21 free fermions in a floor plan of eight rectangles

· A · ·
B C · ·
D E F G
· H · ·

The lettered columns are 1, 2, 2 and 1 wide, and the rows, from the top, 3, 1, 1 and 2 high. Spinless fermions fill the lowest 21 levels λₙ of the continuum −∇² in their union, which has hard walls. Bound each level and the total energy. How sharp is Yang's inequality?

Bounds are rounded outwards (lower ones down, upper ones up). Gaps and percentages come from the printed bounds.

With area 19, the Li–Yau bound on the sum is 2π×21²/19 ≥ 145.8. Cutting the region into rectangles, and freeing each side that isn't entirely wall, lowers every level. A rectangle's levels are π² times the sum of (half-waves/length)² along x and y:

piece | size | hard on | levels/π²
A | 2×3 | left, right, top | (1/2)² + (1/6)² = 5/18; (1/2)² + (1/2)² = 1/2; (1/2)² + (5/6)² = 17/18; 1 + (1/6)² = 37/36; 1 + (1/2)² = 5/4; (1/2)² + (7/6)² = 29/18; too high: 1 + (5/6)² = 61/36
BCDE | 3×2 | left | (1/6)² + 0 = 1/36; (1/2)² + 0 = 1/4; (1/6)² + (1/2)² = 5/18; (1/2)² + (1/2)² = 1/2; (5/6)² + 0 = 25/36; (5/6)² + (1/2)² = 17/18; (1/6)² + 1 = 37/36; (1/2)² + 1 = 5/4; (7/6)² + 0 = 49/36; (7/6)² + (1/2)² = 29/18; too high: (5/6)² + 1 = 61/36
FG | 3×1 | right, bottom, top | (1/6)² + 1 = 37/36; (1/2)² + 1 = 5/4; too high: (5/6)² + 1 = 61/36
H | 2×2 | left, right, bottom | (1/2)² + (1/4)² = 5/16; (1/2)² + (3/4)² = 13/16; 1 + (1/4)² = 17/16; 1 + (3/4)² = 25/16; too high: (1/2)² + (5/4)² = 29/16

Hard partitions raise every level:

piece | size | levels/π²
ACEH | 2×7 | (1/2)² + (1/7)² = 53/196; (1/2)² + (2/7)² = 65/196; (1/2)² + (3/7)² = 85/196; (1/2)² + (4/7)² = 113/196; (1/2)² + (5/7)² = 149/196; (1/2)² + (6/7)² = 193/196; 1 + (1/7)² = 50/49; 1 + (2/7)² = 53/49; 1 + (3/7)² = 58/49; (1/2)² + 1 = 5/4; 1 + (4/7)² = 65/49; 1 + (5/7)² = 74/49; (1/2)² + (8/7)² = 305/196; 1 + (6/7)² = 85/49; (1/2)² + (9/7)² = 373/196; 1 + 1 = 2; too high: (3/2)² + (1/7)² = 445/196
BD | 1×2 | 1 + (1/2)² = 5/4; 1 + 1 = 2; too high: 1 + (3/2)² = 13/4
FG | 3×1 | (1/3)² + 1 = 10/9; (2/3)² + 1 = 13/9; 1 + 1 = 2; too high: (4/3)² + 1 = 25/9

Crouzeix–Raviart levels μₙ on triangles of diameter at most h give 1/λₙ ≤ 1/μₙ + (0.1893h)² (Liu). This proves λ₂₃ ≥ 21, which lets the Lehmann–Goerisch method turn 22 piecewise polynomial Ritz functions into lower bounds. Level by level, there are four lower bounds and two upper ones:

n | ≥ cut | ≥ enclosing 6×7 box | ≥ Liu | ≥ Lehmann | ≤ Ritz | ≤ partitioned
1 | 0.27 | 0.47 | 2.01 | 2.0336 | 2.0337 | 2.67
2 | 2.46 | 1.07 | 3.12 | 3.1424 | 3.1425 | 3.28
3 | 2.74 | 1.29 | 3.95 | 3.9802 | 3.9803 | 4.29
4 | 2.74 | 1.90 | 5.22 | 5.2586 | 5.2587 | 5.70
5 | 3.08 | 2.08 | 5.79 | 5.8685 | 5.8686 | 7.51
6 | 4.93 | 2.66 | 7.26 | 7.3340 | 7.3341 | 9.72
7 | 4.93 | 2.90 | 9.06 | 9.2118 | 9.2120 | 10.08
8 | 6.85 | 3.27 | 9.54 | 9.6678 | 9.6680 | 10.68
9 | 8.01 | 3.49 | 10.11 | 10.2293 | 10.2295 | 10.97
10 | 9.32 | 4.28 | 10.69 | 10.8234 | 10.8235 | 11.69
11 | 9.32 | 4.31 | 11.12 | 11.2596 | 11.2598 | 12.34
12 | 10.14 | 4.58 | 11.87 | 12.0193 | 12.0194 | 12.34
13 | 10.14 | 5.19 | 11.94 | 12.0940 | 12.0942 | 13.10
14 | 10.14 | 5.30 | 13.36 | 13.5513 | 13.5516 | 14.26
15 | 10.48 | 5.69 | 13.57 | 13.7608 | 13.7610 | 14.91
16 | 12.33 | 6.13 | 14.90 | 15.1523 | 15.1526 | 15.36
17 | 12.33 | 6.19 | 15.30 | 15.5765 | 15.5768 | 17.13
18 | 12.33 | 7.05 | 16.16 | 16.4982 | 16.4987 | 18.79
19 | 13.43 | 7.50 | 16.65 | 16.9352 | 16.9362 | 19.74
20 | 15.42 | 7.52 | 18.36 | 18.7159 | 18.7175 | 19.74
21 | 15.90 | 7.60 | 18.97 | 19.3786 | 19.3839 | 19.74

Below, bracketing sums the cut and partitioned columns, and the finer Liu row and the last row sum theirs. The other rows are separate runs. Rows with a polynomial degree use Lehmann–Goerisch and Ritz, on meshes that are plain or graded towards the re-entrant corners. Liu's totals are compared with the last upper bound.

method | size | total ≥ | total ≤ | gap/upper | time
bracketing | 4 and 3 pieces | 177 | 255 | 31% | –
Liu, h = 0.56 | 392 edges | 189.5 | – | 18% | 60 ms
Liu, h = 0.14 | 6608 edges | 228.9 | – | 1.5% | 1.2 s
degree 2 | 113 functions | no bound, as Ritz value 22 is 24.33 | 252.9 | – | 9 ms
degree 3 | 274 functions | 223 | 235 | 5.1% | 40 ms
degree 3, graded | 718 functions | 229.1 | 233.3 | 1.8% | 80 ms
degree 5, graded | 3326 functions | 232.491 | 232.503 | 0.0052% | 0.2 s

In the plane, Yang's second inequality limits each level to three times the mean of those before it. For n = 2 to 21, the Ritz values make that at most 6.11, 7.77, 9.16, 10.9, 12.2, 13.9, 15.8, 17.5, 19.0, 20.3, 21.5, 22.8, 23.8, 25.0, 26.1, 27.3, 28.5, 29.6, 30.7, 32.0. It comes closest at n = 7, where Lehmann's bound is 66% of the limit.